Be³⁺ in a quarter ball with a Robin wall: Temple and Lehmann bounds

In atomic units, H = −½∇² − 4/r acts in the 3D continuum region r < 4, 0 < φ < π/2, with ∂ψ/∂r = −0.25ψ at r = 4 and ψ = 0 on the flat part of the boundary. Enclose E, the second level with the angular factor sin²θ sin 2φ. Levels are counted within that sector.

Bounds, including intermediate ones, are rounded outwards (lower ones down, upper ones up). Gaps and percentages come from the printed numbers.

If E < ρ ≤ E₃, the third level, then (H − E)(H − ρ) ≥ 0. That gives Temple's E ≥ ⟨H⟩ − variance/(ρ − ⟨H⟩) whenever ⟨H⟩ < ρ. A polynomial with two nodes whose local energy Hψ/ψ is proved to exceed 1.3 shows that E₃ does too. Take ρ = 1.3.

The angular factor is an eigenfunction of the angular Laplacian with eigenvalue −6. Put r = 4x and write the radial function as r² f(x). On 0 < x < 1,
  Hf = [−x f″ − 6f′ − 32f]/(32x).
The measure is x⁶ dx, and f needs f′(1) = −3f(1). The first three basis functions are
  f₁ = 4 − 3x,  Hf₁ = −(55/16)/x + 3
  f₂ = 5x − 4x²,  Hf₂ = −(15/16)/x − 13/4 + 4x
  f₃ = 6x² − 5x³,  Hf₃ = −21/8 − (9/4)x + 5x²
i, j | ⟨fᵢ, fⱼ⟩ | ⟨fᵢ, Hfⱼ⟩ | ⟨Hfᵢ, Hfⱼ⟩
1, 1 | 2/7 | −11/48 | 379/1792
1, 2 | 23/90 | −131/672 | 971/5376
2, 2 | 23/99 | −139/840 | 361/2304
1, 3 | 38/165 | −97/576 | 851/5376
2, 3 | 7/33 | −1501/10560 | 2263/16128
3, 3 | 28/143 | −29/240 | 547/4224

The 2×2 secular equation 1195264ε² + 987360ε − 89595 = 0 has roots −0.90856 and 0.082503 (rounded up), so E ≤ 0.082503. Lehmann's vector, which maximizes the Temple bound, is near
  f = 5f₁ − 6f₂ = 20 − 45x + 24x²,
  Hf = −(185/16)/x + 69/2 − 24x,
with ⟨H⟩ = 187/3200 ≈ 0.058 and variance 0.5219. Subtracting 0.5219/1.242 ≈ 0.420 gives E ≥ −0.362.
The 3×3 secular equation ε³ − 0.785714ε² − 1.99875ε − 0.345499 ≈ 0 has roots −0.94395, −0.19060 and 1.9203 (rounded up), so E ≤ −0.19060. Lehmann's vector is near
  f = 11f₁ − 20f₂ + 8f₃ = 44 − 133x + 128x² − 40x³,
  Hf = −(305/16)/x + 77 − 98x + 40x²,
with ⟨H⟩ = −23933/174624 ≈ −0.1371 and variance 0.146509. Subtracting 0.146509/1.4371 ≈ 0.102 gives E ≥ −0.240.

More polynomials close the gap, which is given relative to Δ = E₃ − E ≈ 1.54:
functions | Ritz upper | Temple with Ritz's vector | Lehmann lower | gap/Δ | seconds
2 | 0.09 | −0.39 | −0.37 | 0.30 | 0.002
3 | −0.190 | −0.303 | −0.238 | 0.031 | 0.002
4 | −0.2316 | −0.2502 | −0.2375 | 0.0038 | 0.003
5 | −0.23518 | −0.23656 | −0.23580 | 4.0e-4 | 0.004
7 | −0.2353447 | −0.2353461 | −0.2353458 | 7.1e-7 | 0.007
9 | −0.23534481681 | −0.23534481710 | −0.23534481701 | 1.3e-10 | 0.01

At ρ = 1.3, raising the lower bound from −0.238 to −0.23534481701 closes 5.5% of the 3-function gap.

Local-energy bounds on the same level with ∂ψ/∂r = −σψ at r = 4:
σ | lower | upper
0 | −0.3240 | −0.3239
0.2 | −0.2525 | −0.2524
2 | 0.1227 | 0.1228
∞ (ψ = 0) | 0.4302 | 0.4303
The level crosses zero between σ = 0.2 and 2.